The lowest ¹S level of H⁻, with all forces screened at κ = 0.6

Two electrons move in continuous space around a fixed nucleus of charge 1. In atomic units,
H = p₁²/2 + p₂²/2 − exp(−0.6r₁)/r₁ − exp(−0.6r₂)/r₂ + exp(−0.6r₁₂)/r₁₂.
The ¹S sector has L = 0, even parity and symmetry in the positions of 1 and 2. Its continuum starts at E∞, the screened 1s energy of H. Enclose its lowest level E₁, relative to the binding energy B₁ = E∞ − E₁, taking the bound on E₂ from a homotopy.

Bounds and the final range are rounded outwards (lower ends down, upper ends up). Gaps and shortfalls come from the printed numbers.

The start. Dropping exp(−0.6r₁₂)/r₁₂ leaves H(0), two electrons in −exp(−0.6r)/r. Counting nodes in interval arithmetic gives −0.1061360 ≤ E∞ ≤ −0.1061359. Every other orbital lies above −0.00020, and twice that exceeds E∞, so below E∞ one electron stays in 1s. Screening raises a level by between 0 and 0.6:
orbital | Coulomb | screened ≥ | Coulomb + 0.6
1s | −0.500000 | −0.106136 | 0.100000
There is no 2s level below −0.0002.
Adding E∞, the lowest ¹S levels of H(0) are at least −0.212272 (1s²) and −0.106336 (all the rest).

The homotopy. H(t) = H(0) + t exp(−0.6r₁₂)/r₁₂ increases with t, so E₂ ≥ −0.106336, which is H(0)'s bound, holds at t = 1 too, with no intermediate step.

Temple and Lehmann. Take the bound on E₂ as ρ = −0.106336. No level lies between E₁ and ρ, so (H − E₁)(H + 0.106336) ≥ 0. Any ψ with ⟨H⟩ < −0.106336 and variance σ² then gives E₁ ≥ ⟨H⟩ − σ²/(−0.106336 − ⟨H⟩). Temple's bound uses the lowest Rayleigh–Ritz function, and Lehmann's the function that maximizes the right-hand side, among
ψ = P(Ω) exp(−r₁ − 0.4r₂) + P(Ω − 2) exp(−2.2r₁ − 2.2r₂) + (1 ↔ 2),
where each P(n) is any polynomial of degree n in r₁, r₂, r₁₂ (absent for n < 0). The table gives the Ritz upper bound, that function's variance, the two lower bounds, and the gap from Lehmann to Ritz.
Ω | terms | Ritz | σ² | Temple | Lehmann | gap/B₁ | seconds
0 | 1 | −0.0818 | 0.0627 | – | – | – | 0.02
1 | 4 | −0.1047 | 0.0155 | – | – | – | 0.03
2 | 11 | −0.1113 | 0.003566 | −0.83 | −0.38 | 40 | 0.08
3 | 23 | −0.1124 | 7.46e-4 | −0.24 | −0.149 | 5.5 | 0.2
4 | 42 | −0.1127 | 2.17e-4 | −0.147 | −0.1173 | 0.69 | 0.3
5 | 69 | −0.11281 | 5.15e-5 | −0.1208 | −0.11348 | 0.10 | 0.8
6 | 106 | −0.11283 | 1.45e-5 | −0.1151 | −0.11294 | 0.016 | 2
7 | 154 | −0.112834 | 3.66e-6 | −0.11340 | −0.112858 | 0.0036 | 4
Up to Ω = 1 the Ritz value exceeds −0.106336, so no lower bound is given. At Ω = 2, by the unrounded values, Lehmann gives up about 6.3e-4 in ⟨H⟩ to cut σ² from 0.003566 to 0.00113. Interval arithmetic certifies −0.112858 ≤ E₁ ≤ −0.112834, and the upper bound gives the scale B₁ ≈ 0.006698.

Where the slack in E₁ is. By quadrature, each range of the larger distance holds these shares of the Ritz function's probability and variance:
max(r₁, r₂) | probability at Ω = 6 | σ² at Ω = 2 | σ² at Ω = 6
below 0.5 | < 0.1% | 21.7% | 34.7%
0.5 to 2 | 6.0% | 38.7% | 30.2%
2 to 7 | 59.3% | 18.2% | 18.9%
7 to 20 | 33.1% | 21.3% | 10.5%
above 20 | 1.6% | 0.1% | 5.7%

What follows. One unit of energy is about 27.211 eV, and the approximate values come from the lower ends. The last 2 columns show how far each lower bound falls short of the best upper one, divided by that level's scale.
k | Bₖ | ≈ Bₖ in eV | H(0) | Lehmann
1 | 0.006698 to 0.006723 | 0.182 | 15 | 0.0036
Any second ¹S level is bound by at most 0.00021.